Supersymmetric fermions on a graph of six sites and ten bonds

Spinless fermions may not occupy both ends of a bond, and the bonds are 1–2, 1–3, 1–4, 2–5, 2–6, 3–4, 3–5, 3–6, 4–5, 4–6. Pᵢ projects on the states with all neighbours of i empty, and H = Σᵢ λᵢ²Pᵢ + Σ λᵢλⱼ(Pᵢc†ᵢcⱼPⱼ + h.c.), the second sum over bonds. Find the lowest eigenvalue E₀, and the particle numbers N at which it occurs, for
  (a) λ = (2, 2, 3, 3, 2, 2)
  (b) λ = (1, 3, 1, 1, 1, 1)
  (c) λ = (1, 1, 1, 1, 1, 1)
  (d) λ = (1, 2, 1, 1, 1, 1)

(a) Q = Σ λᵢcᵢPᵢ has Q² = 0 and QQ† + Q†Q = H. So H ≥ 0, and Q pairs every state of positive energy with one of the other parity. Counting configurations by N gives Witten's index 1 − 6 + 5 − 1 = −1, so E₀ = 0. With kets listing the occupied sites, created in ascending order, Q|i⟩ = λᵢ|∅⟩ and
  Q|15⟩ = −2|1⟩ + 2|5⟩; Q|16⟩ = −2|1⟩ + 2|6⟩; Q|23⟩ = −3|2⟩ + 2|3⟩; Q|24⟩ = −3|2⟩ + 2|4⟩; Q|56⟩ = −2|5⟩ + 2|6⟩
  Q|156⟩ = 2|15⟩ − 2|16⟩ + 2|56⟩
On N = 1 to 3, Q has the ranks 1, 4, 1, whatever the λ, as rescaling each ket by the product of its λᵢ shows. A sector has as many zero-energy states as configurations, minus the ranks of Q into it and out of it. At N = 1 the number of zero-energy states is 6 − 1 − 4 = 1, namely 11|1⟩ − 6|2⟩ − 9|3⟩ − 9|4⟩ + 11|5⟩ + 11|6⟩. On that state Q gives the coefficients 22 − 12 − 27 − 27 + 22 + 22 on |∅⟩, and Q† gives −22 + 22 on |15⟩, −22 + 22 on |16⟩, 18 − 18 on |23⟩, 18 − 18 on |24⟩, −22 + 22 on |56⟩. All these sums vanish. So E₀ = 0, and it occurs only at N = 1.

(b) Now
  Q|15⟩ = −|1⟩ + |5⟩; Q|16⟩ = −|1⟩ + |6⟩; Q|23⟩ = −|2⟩ + 3|3⟩; Q|24⟩ = −|2⟩ + 3|4⟩; Q|56⟩ = −|5⟩ + |6⟩
  Q|156⟩ = |15⟩ − |16⟩ + |56⟩
On N = 1 to 3, Q has the ranks 1, 4, 1. At N = 1 the number of zero-energy states is 6 − 1 − 4 = 1, namely 11|1⟩ − 9|2⟩ − 3|3⟩ − 3|4⟩ + 11|5⟩ + 11|6⟩. On that state Q gives the coefficients 11 − 27 − 3 − 3 + 11 + 11 on |∅⟩, and Q† gives −11 + 11 on |15⟩, −11 + 11 on |16⟩, 9 − 9 on |23⟩, 9 − 9 on |24⟩, −11 + 11 on |56⟩. All these sums vanish. So E₀ = 0, and it occurs only at N = 1.

(c) Now
  Q|15⟩ = −|1⟩ + |5⟩; Q|16⟩ = −|1⟩ + |6⟩; Q|23⟩ = −|2⟩ + |3⟩; Q|24⟩ = −|2⟩ + |4⟩; Q|56⟩ = −|5⟩ + |6⟩
  Q|156⟩ = |15⟩ − |16⟩ + |56⟩
On N = 1 to 3, Q has the ranks 1, 4, 1. At N = 1 the number of zero-energy states is 6 − 1 − 4 = 1, namely |1⟩ − |2⟩ − |3⟩ − |4⟩ + |5⟩ + |6⟩. On that state Q gives the coefficients 1 − 1 − 1 − 1 + 1 + 1 on |∅⟩, and Q† gives −1 + 1 on |15⟩, −1 + 1 on |16⟩, 1 − 1 on |23⟩, 1 − 1 on |24⟩, −1 + 1 on |56⟩. All these sums vanish. So E₀ = 0, and it occurs only at N = 1.

(d) Now
  Q|15⟩ = −|1⟩ + |5⟩; Q|16⟩ = −|1⟩ + |6⟩; Q|23⟩ = −|2⟩ + 2|3⟩; Q|24⟩ = −|2⟩ + 2|4⟩; Q|56⟩ = −|5⟩ + |6⟩
  Q|156⟩ = |15⟩ − |16⟩ + |56⟩
On N = 1 to 3, Q has the ranks 1, 4, 1. At N = 1 the number of zero-energy states is 6 − 1 − 4 = 1, namely 2|1⟩ − 2|2⟩ − |3⟩ − |4⟩ + 2|5⟩ + 2|6⟩. On that state Q gives the coefficients 2 − 4 − 1 − 1 + 2 + 2 on |∅⟩, and Q† gives −2 + 2 on |15⟩, −2 + 2 on |16⟩, 2 − 2 on |23⟩, 2 − 2 on |24⟩, −2 + 2 on |56⟩. All these sums vanish. So E₀ = 0, and it occurs only at N = 1.